Frustrating spins 1/2 on a pentagonal antiprism

All 10 sites have spin s = 1/2. H = Σ J Sᵢ·Sⱼ over 20 bonds:
J = 1 on 1–6, 1–7, 2–7, 2–8, 3–8, 3–9, 4–9, 4–10, 5–6, 5–10
J = x on 1–2, 1–5, 2–3, 3–4, 4–5, 6–7, 6–10, 7–8, 8–9, 9–10
As x rises from 0, bound the first point x* at which the ground state's total spin changes.

Bounds are rounded outwards (lower ones down, upper ones up), and the intercepts and slopes of the states' lines are rounded up.

Write H = A + xB. For x ≤ 0, Lieb–Mattis applies to the sublattices {1…5} and {6…10}, of spins 5×1/2 = 5/2 and 5×1/2 = 5/2, so S = 0. Let E be the lowest energy with S = 0, and F that of the other 5 sectors. Certified diagonalization (<0.1 s) gives, at x = 0:
S | multiplets | energy ≥ | slope ⟨B⟩ ≤
0 | 42 | −4.516 | 1.906
1 | 90 | −4.093 | 1.738
2 | 75 | −2.976 | 1.844
3 | 35 | −1.380 | 2.234
The 2 sectors left out have energy ≥ 0.499.

Split B into solvable pieces and their symmetry images, with S(…) summing spins:
  0.5 S₁·S(2,5) ≥ −0.5×(1/2)×(1 + 1) = −0.5 [10 images]
Pairs in several pieces get their full J: 2×0.5 = 1 on 1–2 (and pairs equivalent by symmetry). So B ≥ −10×0.5 = −5. By Weyl, F ≥ −4.093 − 5x while E's state at x = 0 gives E ≤ −4.515 + 1.906x, so x* ≥ 0.422/6.906 ≥ 0.0611.

E and F are concave, so they lie above their chords and below their states' lines ⟨A⟩ + x⟨B⟩. The spin holds while one of E's lines is under F's chords, and has changed once one of F's lines is under E's chords.
x = 2: E ≥ −8.605 with line −1.284 − 3.659x, and F ≥ −7.75 (S = 1) with line −0.471 − 3.638x.
  −4.515 + 1.906x minus F's chord is −0.422 at 0 and 7.047 at 2, so x* ≥ 2×0.422/7.469 ≥ 0.11.
x = 1: E ≥ −5.011 with line −1.553 − 3.457x, and F ≥ −4.287 (S = 1) with line −1.133 − 3.152x.
  −4.515 + 1.906x minus F's chord is −0.422 at 0 and 1.678 at 1, so x* ≥ 1×0.422/2.1 ≥ 0.20.
x = 0.5: E ≥ −3.751 with line −3.499 − 0.5x, and F ≥ −3.4 (S = 1) with line −3.859 + 0.92x.
  [0, 0.5] is safe: at worst, where two of E's lines meet at 1.016/2.406, −3.710 < −3.508.
  [0.5, 1] is safe: at worst, where two of E's lines meet at 1.946/2.957, −3.828 < −3.681.
  [1, 2] is safe: at worst, where two of E's lines meet at 0.269/0.202, −6.156 < −5.436.

So S = 0 for every x up to 2, and x* is larger, if it exists. Classical spins start to cant near 0.276. Further diagonalization finds a ground state with S = 0 at x = 3, 5 and 10.